Delsarte–Yudin bounds for 57 particles on the sphere S³ with the Hertzian repulsion max(0, 1 − r/1.1)^(5/2)

N = 57 classical particles lie on the unit sphere in ℝ⁴, and r is the chord between two. The energy E sums max(0, 1 − r/1.1)^(5/2) over all 1596 pairs, and E₀ is its minimum. Particles may coincide.

Bounds are rounded outwards (lower ones down, upper ones up). Gaps and the slack on the trial come from the printed bounds, and shares of the slack are rounded so that they add up.

Write max(0, 1 − r/1.1)^(5/2) as f(t), with t = x·y = 1 − r²/2. The zonal polynomials of S³ are P₁ = t, P₂ = (4t² − 1)/3, P₃ = 2t³ − t, P₄ = (16t⁴ − 12t² + 1)/5, P₅ = (16t⁵ − 16t³ + 3t)/3, … By the addition theorem, each structure factor S_k = 1 + (2/57) Σ_pairs P_k(t) is a sum of squares. For h = Σ c_k P_k,
E = 1624.5 c₀ − 28.5 h(1) + Σ_pairs (f − h) + 28.5 Σ_(k≥1) c_k S_k,
so E₀ ≥ 1624.5 c₀ − 28.5 h(1) if h ≤ f and c₁, c₂, … ≥ 0. Numerically f = 0.0188 + 0.0643 P₁ + 0.111 P₂ + 0.134 P₃ + 0.127 P₄ + 0.0980 P₅ + 0.0651 P₆ + 0.0421 P₇ + 0.0318 P₈ + … No coefficient with 1 ≤ k ≤ 20 is below −10⁻⁵.

Linear programs find h, and interval arithmetic proves h ≤ f. The dual optimum (uncertified) gives a particle w partners at each contact point t, and its first negative S_k shows the least degree worth trying next. Up to degree 2 nothing beats h = 0 noticeably.
degree | t (w) with w ≥ 0.01 | f(t) | lower bound | next S_k ≤ −0.002 (k ≤ 20) | seconds
3 | −0.515 (27.4), 0.457 (28.6) | 0, 0.001 | 0.5 | S₄ = −9.4 | 0.07
4 | −1 (3.8), −0.301 (30.4), 0.553 (21.7) | 0, 0, 0.007 | 4.58 | S₅ = −9.6 | 0.07
5 | −0.723 (13.2), −0.051 (27.1), 0.634 (15.6) | 0, 0, 0.023 | 10.35 | S₆ = −5.1 | 0.04
7 | −0.876 (4.4), −0.499 (15.4), 0.049 (20.7), 0.545 (10.5), 0.758 (5) | 0, 0, 0, 0.006, 0.082 | 13.554 | S₁₀ = −3.0 | 0.1
10 | −1 (0.63), −0.798 (5.8), −0.45 (14.4), 0.067 (19.9), 0.544 (9.9), 0.752 (5.4) | 0, 0, 0, 0, 0.006, 0.078 | 13.586 | S₁₁ = −2.6 | 0.1
14 | −1 (0.31), …, −0.354 (10.1), 0.063 (18.7), 0.531 (10.3), 0.754 (5.4) | 0, …, 0, 0, 0.005, 0.079 | 13.619 | S₁₅ = −2.1 | 0.08
20 | −1 (0.21), …, −0.193 (5.9), 0.069 (16.9), 0.532 (10.6), 0.758 (5.2) | 0, …, 0, 0, 0.005, 0.082 | 13.630 | – | 0.2

The best of 300 descents has, numerically, 29 kinds of site, with t from −0.976 to 0.786. Its S_k start 8.7×10⁻⁵, 0.00028, 3.2×10⁻⁵, 0.00053, 0.0011, 0.0067, 0.063, 2.6. Its verified energy gives 13.630 ≤ E₀ ≤ 13.770. Relative to the upper bound, the gap is 96% at degree 3, 67% at 4, 25% at 5, 1.6% at 7, 1.3% at 10, 1.1% at 14 and 1.0% at 20.

A short certificate is exactly
h = 0.017002 + 0.05795 P₁ + 0.09828 P₂ + 0.11491 P₃ + 0.10032 P₄ + 0.06574 P₅ + 0.03012 P₆ + 0.00767 P₇ + 0.00053 P₁₀,
with h ≤ f proved on 38 subintervals. It has h(1) = 0.492522 against f(1) = 1, so E₀ ≥ 13.582. Its slack on the trial is 0.188. From unrounded values, the S_k supply 15.5% of that, including S₆ (3.1%), S₇ (7.4%) and S₁₀ (2.5%). The table shares out the rest, assigning the trial's pairs to the nearest local minimum of f − h.
t | P₁, P₂, P₃, P₄, P₅, P₆, P₇, P₁₀ | f | h | pairs | share of slack
−1 | −1, 1, −1, 1, −1, 1, −1, 1 | 0 | −0.000018 | 38 | 2.9%
−0.797 | −0.797, 0.514, −0.216, −0.033, 0.188, −0.233, 0.184, 0.113 | 0 | −0.000006 | 159 | 3.2%
−0.45 | −0.45, −0.063, 0.268, −0.155, −0.062, 0.159, −0.078, −0.042 | 0 | −0.000005 | 394 | 8.3%
0.067 | 0.067, −0.327, −0.066, 0.189, 0.065, −0.128, −0.064, −0.067 | 0 | −0.000001 | 582 | 41.5%
0.544 | 0.544, 0.061, −0.222, −0.23, −0.061, 0.108, 0.148, −0.108 | 0.006310 | 0.006309 | 237 | 22.0%
0.752 | 0.752, 0.421, 0.099, −0.134, −0.233, −0.205, −0.095, 0.138 | 0.077626 | 0.077626 | 186 | 6.6%

The same h gives E₀ ≥ 0.008501N² − 0.246261N for every N.
N | lower | upper
55 | 12.171 | 12.336
56 | 12.868 | 13.056
57 | 13.582 | 13.770
58 | 14.314 | 14.498
59 | 15.062 | 15.279